Random springs in a harmonic hexagonal close-packed lattice: the zero-point energy

Atoms of mass 1 on the infinite hexagonal close-packed lattice have one displacement x each. A site has 6 in-plane bonds and 6 interlayer bonds. A bond costs ½K(x_i − x_j)², with K = 2 (in-plane) and 1 (interlayer). Independently, with probability 1/2, each bond has its stiffness multiplied by 3.
Bound the quantum ground-state energy per atom, e, with ħ = 1.

Bounds and ranges, including those in percent, are rounded outwards (lower ends down, upper ends up). Gaps and other percentages come from the printed bounds.

Let ξ = 1 or 3 be the factor on a bond's stiffness, so that ξ_k = ⟨ξᵏ⟩ = 2, 5, 14, 41. With D the force-constant matrix in mass-weighted coordinates, e = ½ tr √D per atom. This is 2.0871 to 2.0873 if every ξ = 1, and 3.6151 to 3.6152 if every ξ = 3. It is jointly concave in the ξ's and, as a trace norm, jointly convex in their square roots. By Jensen's inequality, the uniform crystal with ξ = 2 gives e ≤ 2.952, and that with ξ = 1.866 ≤ ⟨√ξ⟩² gives e ≥ 2.851. The latter is also the energy of two pure domains, up to rounding.

At most μ₀ = 1 mode per atom can have ω > 0. The moments μ_k = tr Dᵏ per atom are sums over closed walks on the springs. Staying on one has the weight K(1/m_i + 1/m_j), and stepping to another at the same atom ±K/m. Using one bond j times brings a factor ξ_j:
μ₁ = 18ξ₁ = 36
μ₂ = 60ξ₂ + 294ξ₁² = 1476
μ₃ = 216ξ₃ + 2916ξ₁ξ₂ + 4152ξ₁³ = 65400
μ₄ = 816ξ₄ + 13920ξ₁ξ₃ + 7182ξ₂² + 84252ξ₁²ξ₂ + 48000ξ₁⁴ = 3055806

Now 2e sums ω over the modes, and μ_k sums ω²ᵏ. By Hölder's inequality, e ≤ ½√(μ₀μ₁) ≤ 3.0000 and e ≥ ½√(μ₁³/μ₂) ≥ 2.8111. Polynomials that are nonnegative for ω ≥ 0 and have no odd power beyond ω, summed over the modes, do better:
(ω − 5)²(ω − 7)²(ω² + 24ω + 179) = ω⁶ − 183ω⁴ + 19371ω² − 120960ω + 219275 ≥ 0, so 241920e ≤ 219275μ₀ + 19371μ₁ − 183μ₂ + μ₃, or e ≤ 2.9429.
ω(ω − 5)²(ω − 7)²(179ω³ + 4296ω² + 37081ω + 120960) = 179ω⁸ − 27717ω⁶ + 1642929ω⁴ − 56182175ω² + 148176000ω ≥ 0, so 296352000e ≥ 56182175μ₁ − 1642929μ₂ + 27717μ₃ − 179μ₄, or e ≥ 2.9130.

Such polynomials with n double roots need the moments up to μ_2n, and the best roots are Gauss nodes. The moments are exact, from an expansion in the fluctuations of ξ with the listed number of terms.
n | μ_2n/μ_(2n−1) | terms | e ≥ | e ≤ | gap/upper bound | seconds from n − 1 to n
2 | 46.7 | 927 | 2.9135 | 2.9421 | 0.97% | 0.004
3 | 50.0 | 22483 | 2.9282 | 2.9367 | 0.29% | 0.04
4 | 52.2 | 534226 | 2.9321 | 2.9355 | 0.12% | 2
In all, 2.9321 ≤ e ≤ 2.9355.

The random mixture lies 2.8% to 3.0% above two pure domains. At other probabilities, with n = 3:
probability | μ₁ | μ₂ | e ≥ | e ≤ | excess over domains
0.1 | 21.6 | 531.36 | 2.2687 | 2.2765 | 1.2% to 1.7%
0.25 | 27 | 841.5 | 2.5309 | 2.5397 | 2.4% to 2.9%
0.75 | 45 | 2257.5 | 3.2850 | 3.2926 | 1.6% to 1.9%
0.9 | 50.4 | 2796.96 | 3.4834 | 3.4904 | 0.6% to 0.9%